Three proposed lower bounds for BeLi⁶⁺ at R = 0.82

In atomic units and in the continuum, h = −∇²/2 − 4/r₁ − 3/r₂, with the centres fixed 0.82 apart. E is its lowest level.
Test these claims.
(a) The 1s orbital of the first centre is that atom's exact ground state, so perturbing it to first order gives E ≥ −8 − 3·(1 − 4.28·e^(−6.56))/0.82.
(b) By Teller's theorem the total energy, with the repulsion 12/0.82, is at least that of the separated parts, so E ≥ −8 − 12/0.82.
(c) Each centre binds the electron by at most its own 1s energy, so E ≥ −8 − 9/2.

Final and intermediate bounds are rounded outwards (lower ones down, upper ones up) unless marked otherwise, with their coefficients and those of P rounded in the safe direction. The gap comes from the printed bounds.

1. A bound that holds. Put ξ = (r₁ + r₂)/0.82, η = (r₂ − r₁)/0.82, x = (1 − η)/2 and ψ = (ξ + c)^σ·e^(βη − pξ)P(x), with σ = 5.74/(2p) − 1. Then hψ/ψ + 2p²/0.82² = (GP/P − f)/(2r₁r₂), where y = 1/(ξ + c),
f = σ[2pc + σ + 1 − 2(p(c² − 1) + cσ)y + (σ − 1)(c² − 1)y²] and GP = x(1 − x)(4(p² − β²)P + 4βP′ − P″) + (1 − 2x)((2β − 0.82)P − P′).
By Barta's inequality, P > 0 and GP ≥ P·max f prove that h is at least −2p²/R², with R the distance between the centres. P comes from the power series, and a polynomial is nonnegative on [0, 1] if its coefficients' running sums are.
At p = 2.05, σ = 5.74/4.1 − 1 = 0.4, and c = 0.9 gives f ≤ 2.036 + 0.024y + 0.046y² ≤ 2.062 for 0 < y ≤ 1/1.9.
With β = 1.1, P = 1 − 0.7x + 1.3x² + 0.3x³ + x⁴ + 0.8x⁵ + 0.8x⁶ has GP − 2.062P = 0.018 + 0.0074x + 0.3164x² + 0.2674x³ + 0.16x⁴ + 0.2734x⁵ + 31.9724x⁶ − 23.328x⁷ − 9.576x⁸, with running sums 0.018, 0.0254, 0.3418, 0.6092, 0.7692, 1.0426, 33.015, 9.687, 0.111.
So E ≥ −2·2.05²/0.82² = −12.5.

2. A trial state. Take e^(−1.83ξ)Y with Y = 1 + 0.8η + 1.1η² + 0.4η³. The volume element is (ξ² − η²)dξ dη. So for charges Z₁ and Z₂ and a decay rate w in ξ, ⟨h⟩ = 2⟨w²(ξ² − 1) + (1 − η²)Y′²/Y² − R(Z₁ + Z₂)ξ − R(Z₁ − Z₂)η⟩/(R²⟨ξ² − η²⟩), with separate averages over ξ and η. The weight e^(−3.66ξ) on ξ > 1 gives ⟨ξ⟩ = 233/183 and ⟨ξ²⟩ = 56789/33489. Also
Y² = 1 + 1.6η + 2.84η² + 2.56η³ + 1.85η⁴ + 0.88η⁵ + 0.16η⁶ and (1 − η²)Y′² = 0.64 + 3.52η + 6.12η² + 1.76η³ − 5.32η⁴ − 5.28η⁵ − 1.44η⁶.
The weight Y² has mean 4913/2100 on |η| < 1, and gives ⟨η⟩ = 12296/24565, ⟨η²⟩ = 37277/73695 and ⟨(1 − η²)Y′²/Y²⟩ = 14808/24565. So
⟨h⟩ ≈ 2(1.83²·0.69575 + 0.602809 − 5.74·1.27322 − 0.82·0.500550)/(0.82²(1.69575 − 0.505828)), and ⟨h⟩ ≤ −11.963.

3. The claims.
(a) comes to −11.637 (rounded down), and is false: the trial state lies at least 0.326 below it. E is concave in the second charge, so its tangent is an upper bound.
(b) comes to −22.634 (rounded up). That's true, as E ≥ −12.5, but the argument fails. Teller's theorem is about the Thomas–Fermi functional, not the Schrödinger equation.
(c) comes to −12.5. That's true, as E ≥ −12.5, but the argument fails. Each 1s energy uses the whole kinetic energy, and h has it only once.

Result: −12.5 ≤ E ≤ −11.963. The gap is 4.5% of the trial state's total binding, 11.963.